Strictly correlated electrons in Mo⁸⁺ 1s² (2s,2p)⁸ (3s,3p)⁸ 3d¹⁰ (4s,4p)⁶

In the continuum and atomic units, Mo⁸⁺ is given a spherical model density ρ by Slater's rules, with ζ rounded to two decimals. Each shell's radial distribution is ∝ r²ⁿ exp(−2ζr): 1s² has n = 1, ζ = 42 − 0.3 = 41.7; (2s,2p)⁸ has n = 2, ζ = (42 − 7·0.35 − 2·0.85)/2 → 18.93; (3s,3p)⁸ has n = 3, ζ = (42 − 7·0.35 − 8·0.85 − 2)/3 → 10.25; 3d¹⁰ has n = 3, ζ = (42 − 9·0.35 − 18)/3 → 6.95; (4s,4p)⁶ has n = 3.7, ζ = (42 − 5·0.35 − 18·0.85 − 10)/3.7 → 4.04. Pairs at distance d repel with w = 1/d. V is the least mean repulsion of any plan, a joint distribution of the 34 positions with density ρ.

Bounds on V and on integrals are rounded outwards (lower ones down, upper ones up), and percentages come from the printed numbers unless stated otherwise. The tangent's constant term is rounded down, and Lieb and Oxford's integral is replaced by an upper bound.

Per electron, the shells have
shell | ⟨1/r⟩ | ⟨r⟩ | ⟨r²⟩ | mean 1/d with itself and later shells
1s | 41.7 | 0.0360 | 0.00173 | 26.06, 9.251, 3.416, 2.317, 1.092
2sp | 9.46 | 0.132 | 0.0209 | 6.877, 3.339, 2.303, 1.092
3sp | 3.42 | 0.341 | 0.133 | 2.646, 2.081, 1.085
3d | 2.32 | 0.504 | 0.290 | 1.794, 1.060
4sp | 1.09 | 1.04 | 1.21 | 0.8692
The Hartree energy is U = ½∬ρρ/d ≈ 2·26.06 + 16·9.251 + 16·3.416 + 20·2.317 + 12·1.092 + 32·6.877 + 64·3.339 + 80·2.303 + 48·1.092 + 32·2.646 + 80·2.081 + 48·1.085 + 50·1.794 + 60·1.060 + 18·0.8692 ≈ 1457. The unrounded terms give 1456.814, which is used below.

For a closed-form bound, project each position stereographically to a unit vector X in four dimensions, with r = 0.2 on the equator. Then 1/d = cc′/|X − X′| for c² = 0.4/(0.04 + r²). By its tangent in |X − X′|² near 1.45², 1/|X − X′| is at least 0.7064 + 0.328 X·X′. The pair sums are squares of Σc and ΣcX less self-terms, and a mean square is at least the squared mean. With ∫ρc ≥ 57.57, ∫ρc² ≤ 121.0 and |∫ρcX| ≥ 0.25, this gives V ≥ ½[0.7064(57.57² − 121.0) + 0.328(0.25² − 121.0)] ≥ 1108.

Lieb and Oxford's inequality gives V ≥ U − 1.68∫ρ^(4/3) ≥ U − 1.68·146.7 ≥ 1210.

Upper bounds. The mean number N(r) within r is 1, 2, … at r = 0.0307, 0.0517, 0.0718, 0.0893, 0.105, 0.121, 0.138, 0.155, 0.175, 0.196, 0.218, 0.242, 0.265, 0.288, 0.310, 0.332, 0.354, 0.377, 0.400, 0.425, 0.450, 0.478, 0.508, 0.542, 0.579, 0.623, 0.674, 0.736, 0.811, 0.904, 1.02, 1.16, 1.38. Cut ρ into 3400 thin shells of equal weight, deal them into 100 equally likely configurations, optimize each one's angles and rotate it at random. Placing electrons at N(r) = t, 1 + t, 2 + t, … for 0 < t < 1 gives V ≤ 1254.21, the zigzag t, 2 − t, 2 + t, 4 − t, 4 + t, … gives 1252.46, and annealing the deal gives 1252.02 (29 s).

Lower bounds. Suppose w ≥ g = u(r) + u(r′) + Σ_{l≤L} K_l(r, r′) P_l(cos θ) at all radii and mutual angles θ, where each kernel K_l is positive semidefinite. Summed over all pairs and self-pairs, its term is a sum of squared multipole moments, which average at least those of ρ (zero for l > 0). So V ≥ 33∫ρu + ½∬ρρK₀ − ½Σ∫ρK_l(r, r). A semidefinite program finds g in 22 radial splines, and interval arithmetic checks it everywhere, lowering it slightly where needed. Gaps to the best plan are relative to U − V ≈ 205:
L | unknowns | V ≥ | gap | time | g at r = r′ = 0.35
0 | 253 | 956.00 | 144% | 7 s | 1.43
1 | 506 | 1189.12 | 31% | 18 s | 2.02 + 0.89 cos θ
2 | 759 | 1230.85 | 10% | 21 s | 2.20 + 1.18 cos θ + 0.41 P₂
3 | 1012 | 1246.95 | 2.5% | 19 s | 2.34 + 1.44 cos θ + 0.71 P₂ + 0.27 P₃
4 | 1265 | 1250.26 | 0.86% | 23 s | 2.39 + 1.54 cos θ + 0.84 P₂ + 0.37 P₃ + 0.11 P₄
6 | 1771 | 1250.94 | 0.53% | 37 s | 2.42 + 1.61 cos θ + 0.95 P₂ + 0.47 P₃ + 0.18 P₄ + 0.04 P₅
8 | 2277 | 1251.00 | 0.50% | 49 s | 2.42 + 1.61 cos θ + 0.94 P₂ + 0.47 P₃ + 0.18 P₄ + 0.04 P₅
Terms of g under 0.005 in size are left out.

So 1251.00 ≤ V ≤ 1252.02, and rounding outwards, −205.82 ≤ V − U ≤ −204.79. What follows is uncertified. In the best plan, multipole fluctuations account for 2% of the unrounded gap (l = 1), 4% (l = 2), 4% (l = 3), 4% (l = 4), 3% (l = 5) and 2% (l = 7). The rest is any other l, w − g on the plan's pairs, and discretization. The point-charge-plus-continuum model of V − U, −1.451∫ρ^(4/3) + 0.005317∫|∇ρ|²/ρ^(4/3) ≈ −212.58 + 7.57 = −205.01, lies inside that bracket.

The bound's derivative approximates the Kantorovich potential v = δV/δρ; a trap −v would balance the repulsion. The last three columns are averages over the best plan, for an electron at r and for the count within r:
r | N(r) | ρ | v − v(1.8) | r² × outward force | distance to nearest neighbour | count's variance
0.013 | 0.19 | 15824 | 144 | 0.05 | 0.062 | 0.2
0.023 | 0.62 | 7237 | 141 | 0.21 | 0.058 | 0.2
0.093 | 4.23 | 565 | 109 | 3.36 | 0.091 | 0.3
0.15 | 7.71 | 197 | 89.9 | 6.39 | 0.13 | 0.9
0.23 | 11.50 | 65 | 71.3 | 10.14 | 0.19 | 0.4
0.31 | 15.00 | 37 | 58.1 | 13.62 | 0.23 | 1.1
0.4 | 18.98 | 21 | 47.1 | 17.11 | 0.29 | 0.8
0.49 | 22.41 | 11 | 38.6 | 20.07 | 0.34 | 1.5
0.63 | 26.15 | 4.2 | 28.7 | 23.60 | 0.42 | 0.8
0.88 | 29.76 | 1.1 | 17.2 | 27.33 | 0.60 | 0.5
1.5 | 33.36 | 0.086 | 3.50 | 30.98 | 1.1 | 0.3
1.8 | 33.81 | 0.020 | 0 | 31.65 | 1.4 | 0.2

How closely the rounded series for g follow w at r = r′ = 0.35:
θ | w | L = 1 | L = 2 | L = 4 | L = 8
15° | 10.94 | 2.88 | 3.71 | 5.01 | 5.34
30° | 5.52 | 2.79 | 3.48 | 4.37 | 4.55
45° | 3.73 | 2.65 | 3.14 | 3.58 | 3.62
60° | 2.86 | 2.47 | 2.74 | 2.86 | 2.85
75° | 2.35 | 2.25 | 2.34 | 2.34 | 2.34
90° | 2.02 | 2.02 | 2.00 | 2.01 | 2.02
105° | 1.80 | 1.79 | 1.73 | 1.80 | 1.80
120° | 1.65 | 1.58 | 1.56 | 1.65 | 1.65
150° | 1.48 | 1.25 | 1.43 | 1.46 | 1.47
180° | 1.43 | 1.13 | 1.43 | 1.43 | 1.42

Each program's dual is a relaxed pair distribution. In any plan 34 + 2⟨Σ_{i<j} P_l(cos θ)⟩ is a mean square, but these distributions need to keep it nonnegative only for l ≤ L:
l | L = 1 | L = 2 | L = 4 | L = 8 | plan
1 | 0.1 | 0.3 | 0.2 | 0.2 | 0.2
2 | −512 | 0.8 | 1.6 | 1.4 | 1.8
3 | 80 | −509 | 1.0 | 1.7 | 2.3
4 | 430 | 371 | 11 | 12 | 8
5 | −22 | 9 | −167 | 24 | 26
6 | −276 | 363 | 224 | 66 | 54